Forces and potentials from energy bounds for ¹Σ⁺ and ³Π in CH⁵⁺ at R = 1.25 bohr

Two electrons move in the continuum around fixed nuclei: C and H are a distance R apart, where R = 1.25. In atomic units Ĥ = h₁ + h₂ + 1/r₁₂, with h = −∇²/2 − 6/r_C − 1/r_H. Energies omit the nuclear repulsion, 6/1.25 = 4.8. The point group is C∞v, of whose rotations about the z axis only multiples of 45° are used to sort the states. In each of the sectors ¹Σ⁺ (totally symmetric) and ³Π (transforming like x), the levels are E₀ ≤ E₁ ≤ …, with each multiplet counted once. What does an enclosure of E₀ prove about the exact state?

Bounds are rounded outwards (lower ones and ρ down, upper ones up), and the factor 2λ + 2c − s is rounded up. Relative widths come from the printed numbers.

Certified lower bounds on the levels of h include −18.802 (1σ), −5.730 (2σ), −5.230 (1π), −5.059 (3σ), −2.704 (2π) and −2.442 (3π). Their sums bound the levels of Ĥ, as the repulsion is positive. Bazley's projection, 1/r₁₂ ≥ (Q r₁₂ Q)⁻¹ with Q spanned by the pairs of 28 orbitals, restores part of it:

sector | some low configurations without repulsion | Bazley's E₀ ≥ | Bazley's E₁ ≥
¹Σ⁺ | (1σ)² −37.604, 1σ 2σ −24.532, 1σ 3σ −23.861 | −34.244 | −23.249
³Π | 1σ 1π −24.032, 1σ 2π −21.506, 1σ 3π −21.244 | −22.744 | −20.902

A normalized ψ of K correlated Gaussians has λ = ⟨Ĥ⟩ and r = (Ĥ − λ)ψ. Even with half its kinetic energy, h is certified to stay above −38. So with T the electrons' kinetic energy and any s > 0, Ĥ + c ≥ (T + s)/2 for c = 76 + s/2. Given ρ ≤ E₁ and μ ≥ ⟨r|(Ĥ + c)⁻¹|r⟩, the weighted Temple inequality bounds λ − E₀ by ε = μ(ρ + c)/(ρ − λ). Where Bazley's bound on E₀ is closer, ε is the distance to that. The part χ of ψ orthogonal to the exact state lies above ρ and has ⟨χ|Ĥ − E₀|χ⟩ ≤ ε, so ‖χ‖² ≤ b = ε/(ρ − λ) and ⟨χ|T|χ⟩ ≤ τ = 2ε + (2λ + 2c − s)b. By hydrogen's inequality ⟨χ|1/r|χ⟩ ≤ ‖χ‖‖∇χ‖, its 1/r₁₂ is at most √(bτ), and its Σ1/r over both electrons twice that. For an operator A ≥ 0, √⟨A⟩ obeys the triangle inequality, so the exact mean lies between the two values (√⟨ψ|A|ψ⟩ ± √⟨χ|A|χ⟩)², once the larger is divided by 1 − b. Each step is rounded outwards, with μ covering the rounding of λ, and each ± has one more unit in its last digit for the rounding of the root before it.

¹Σ⁺ has ρ = −23.249, s = 20 and c = 86. Some smaller bases give:

K | λ | μ | ε | b | τ | √(T in ψ) ± √τ | exact T
16 | −34.0068 | 0.00350 | 0.0205 | 0.00191 | 0.202 | 5.692 ± 0.451 | [27, 38]
32 | −34.00817 | 0.000270 | 0.00158 | 0.000147 | 0.0156 | 5.692 ± 0.126 | [30.9, 33.9]
64 | −34.0082727 | 1.09×10⁻⁵ | 0.0000636 | 5.92×10⁻⁶ | 0.000625 | 5.6921 ± 0.0251 | [32.11, 32.69]

At K = 128 (12 s), λ = −34.00827609 and μ = 1.45×10⁻⁶. Rounding up, ε = 0.00000846, b = 0.00000846/10.75927609 = 7.87×10⁻⁷, τ = 2·0.00000846 + 83.99·7.87×10⁻⁷ = 8.31×10⁻⁵ and √(bτ) = 8.09×10⁻⁶.

A | mean in ψ | its root ± √(bound in χ) | exact mean | relative width
T | 32.399785 | 5.69208 ± 0.00913 | [32.29, 32.51] | 0.68%
1/r₁₂ | 3.438290 | 1.85426 ± 0.00286 | [3.427, 3.449] | 0.64%
Σ1/r_C | 11.373705 | 3.37249 ± 0.00404 | [11.346, 11.401] | 0.48%
Σ1/r_H | 1.604122 | 1.26654 ± 0.00404 | [1.593, 1.615] | 1.4%

³Π has ρ = −20.902, s = 20 and c = 86 (its Gaussians also reach ³Φ, which Bazley's bound puts above −20.902). Some smaller bases give:

K | λ | μ | ε | b | τ | √(T in ψ) ± √τ | exact T
16 | −22.727 | 0.00722 | 0.017 | 0.00932 | 1.03 | 4.62 ± 1.03 | [12, 33]
32 | −22.7311 | 0.000536 | 0.0129 | 0.00706 | 0.778 | 4.625 ± 0.884 | [13, 31]
64 | −22.73136 | 8.99×10⁻⁵ | 0.00320 | 0.00175 | 0.193 | 4.625 ± 0.441 | [17.5, 25.8]

At K = 128 (16 s), λ = −22.731395 and μ = 2.42×10⁻⁵. Rounding up, ε = 0.000862, b = 0.000862/1.829395 = 0.000472, τ = 2·0.000862 + 106.54·0.000472 = 0.0521 and √(bτ) = 0.00496.

A | mean in ψ | its root ± √(bound in χ) | exact mean | relative width
T | 21.3893 | 4.625 ± 0.230 | [19.3, 23.6] | 20%
1/r₁₂ | 1.22400 | 1.1063 ± 0.0706 | [1.07, 1.39] | 26%
Σ1/r_C | 7.30268 | 2.7023 ± 0.0997 | [6.7, 7.9] | 16%
Σ1/r_H | 1.52863 | 1.2364 ± 0.0997 | [1.29, 1.79] | 33%

The total energy E is E₀ ∈ [λ − ε, λ] plus the centres' own 4.8. The virial theorem gives the force on a uniform stretch, −R dE/dR = E + ⟨T⟩:

state | E | E + ⟨T⟩ | dE/dR | the frame tends to
¹Σ⁺ | [−29.2083, −29.2082] | [3.0817, 3.3018] | [−2.65, −2.46] | expand
³Π | [−17.9323, −17.9313] | [1.3677, 5.6687] | [−4.6, −1.0] | expand

The exact means are ordered (with overlapping ones in braces) as follows.
T: ³Π < ¹Σ⁺
1/r₁₂: ³Π < ¹Σ⁺
Σ1/r_C: ³Π < ¹Σ⁺
Σ1/r_H: {³Π, ¹Σ⁺}